Quenched free energy of a disordered hard-core gas with second-neighbour attraction

No two neighbouring sites of an infinite chain may both be occupied. A step adds a site, with weight u if occupied, times x if it and the site two back both are. Steps are independently of type A with x = 1 or B with x = 3, equally likely, and u = 1 throughout. Bound γ = lim ⟨ln Z⟩/N = −βf per step.

Bounds are rounded outwards (lower ones down, upper ones up), and the gaps between them come from the printed numbers.

The state is the last two sites, 00, 01 or 10. From the old state (row) to the new (column), the transfer matrices are A = [1 1 0; 0 0 1; 1 1 0] and B = [1 1 0; 0 0 1; 1 3 0].

By Jensen, averaging Z itself bounds γ from above: (1/2)A + (1/2)B = [1 1 0; 0 0 1; 1 2 0] has the characteristic polynomial λ³ − λ² − 2λ + 1 and top eigenvalue 1.8019, so γ ≤ 0.5889. Multiplying each type's matrix by some c > 0 only adds ⟨ln c⟩ to γ, but can improve this annealed bound (Morita). Annealing shifts the types' frequencies to 0.446 and 0.554, and c = (5, 4) counters that. It gives [9 9 0; 0 0 9; 9 17 0]/2, with eigenvalue 8.0122, and subtracting (1/2) ln 5 + (1/2) ln 4 leaves γ ≤ 0.5831. Such weights on runs of 2, 3 and 4 steps give 0.58303, 0.58280 and 0.58275. From below, ln Z is convex in the entries' logarithms, so each entry may be replaced by its geometric mean: [1 1 0; 0 0 1; 1 1.732 0] has eigenvalue 1.7505, and γ ≥ 0.5599.

End the product of matrices with the column e = (4, 1, 3), which doesn't change γ. A step M after the k steps W multiplies Z by a weighted mean of the ratios of WMe's components to We's, whatever came earlier. So the mean logarithms of the least and greatest ratio bound γ.
k = 0: Ae = (5, 3, 5): 5/4 to 3; Be = (5, 3, 7): 5/4 to 3. So ln(5/4) ≤ γ ≤ ln 3, or 0.223 ≤ γ ≤ 1.099.
k = 1: AAe = (8, 5, 8): 8/5 to 5/3; ABe = (8, 7, 8): 8/5 to 7/3; BAe = (8, 5, 14): 8/5 to 2; BBe = (8, 7, 14): 8/5 to 7/3. So ln(8/5) ≤ γ ≤ (1/4) ln(5/3) + (1/2) ln(7/3) + (1/4) ln 2, or 0.470 ≤ γ ≤ 0.725.
k = 2: AAAe = (13, 8, 13): 8/5 to 13/8; AABe = (15, 8, 15): 8/5 to 15/8; ABAe = (13, 14, 13): 13/8 to 2; ABBe = (15, 14, 15): 15/8 to 2; BAAe = (13, 8, 23): 8/5 to 23/14; BABe = (15, 8, 29): 8/5 to 29/14; BBAe = (13, 14, 23): 13/8 to 2; BBBe = (15, 14, 29): 15/8 to 29/14. So 0.513 ≤ γ ≤ 0.644.
k = 3: AAAAe = (21, 13, 21): 21/13 to 13/8; AAABe = (23, 15, 23): 23/13 to 15/8; AABAe = (27, 13, 27): 13/8 to 9/5; AABBe = (29, 15, 29): 15/8 to 29/15; ABAAe = (21, 23, 21): 21/13 to 23/14; ABABe = (23, 29, 23): 23/13 to 29/14; ABBAe = (27, 23, 27): 23/14 to 9/5; ABBBe = (29, 29, 29): 29/15 to 29/14; BAAAe = (21, 13, 37): 37/23 to 13/8; BAABe = (23, 15, 39): 39/23 to 15/8; BABAe = (27, 13, 55): 13/8 to 55/29; BABBe = (29, 15, 57): 15/8 to 57/29; BBAAe = (21, 23, 37): 37/23 to 23/14; BBABe = (23, 29, 39): 39/23 to 29/14; BBBAe = (27, 23, 55): 23/14 to 55/29; BBBBe = (29, 29, 57): 29/15 to 29/14. So 0.540 ≤ γ ≤ 0.621.

Gaps are relative to the plain annealed bound's excess over the last row's midpoint, 0.0062.
k | sequences | γ ≥ | γ ≤ | gap | time
3 | 16 | 0.540 | 0.621 | 1306% | <0.01 s
4 | 32 | 0.554 | 0.606 | 839% | <0.01 s
5 | 64 | 0.565 | 0.599 | 548% | <0.01 s
6 | 128 | 0.571 | 0.593 | 355% | <0.01 s
7 | 256 | 0.575 | 0.590 | 242% | <0.01 s
8 | 512 | 0.5780 | 0.5870 | 145% | <0.01 s
10 | 2,048 | 0.5807 | 0.5845 | 61% | 0.01 s
12 | 8,192 | 0.5818 | 0.5835 | 27% | 0.05 s
14 | 32,768 | 0.58235 | 0.58300 | 10% | 0.2 s
16 | 131,072 | 0.58254 | 0.58282 | 4.5% | 0.8 s
18 | 524,288 | 0.58262 | 0.58274 | 1.9% | 3 s

The periodic chain AB = [1 1 1; 1 3 0; 1 1 1] grows at 0.6430 per step, above γ. Long pure stretches, with eigenvalues (1 + √5)/2 and 2, give 0.5872, above γ.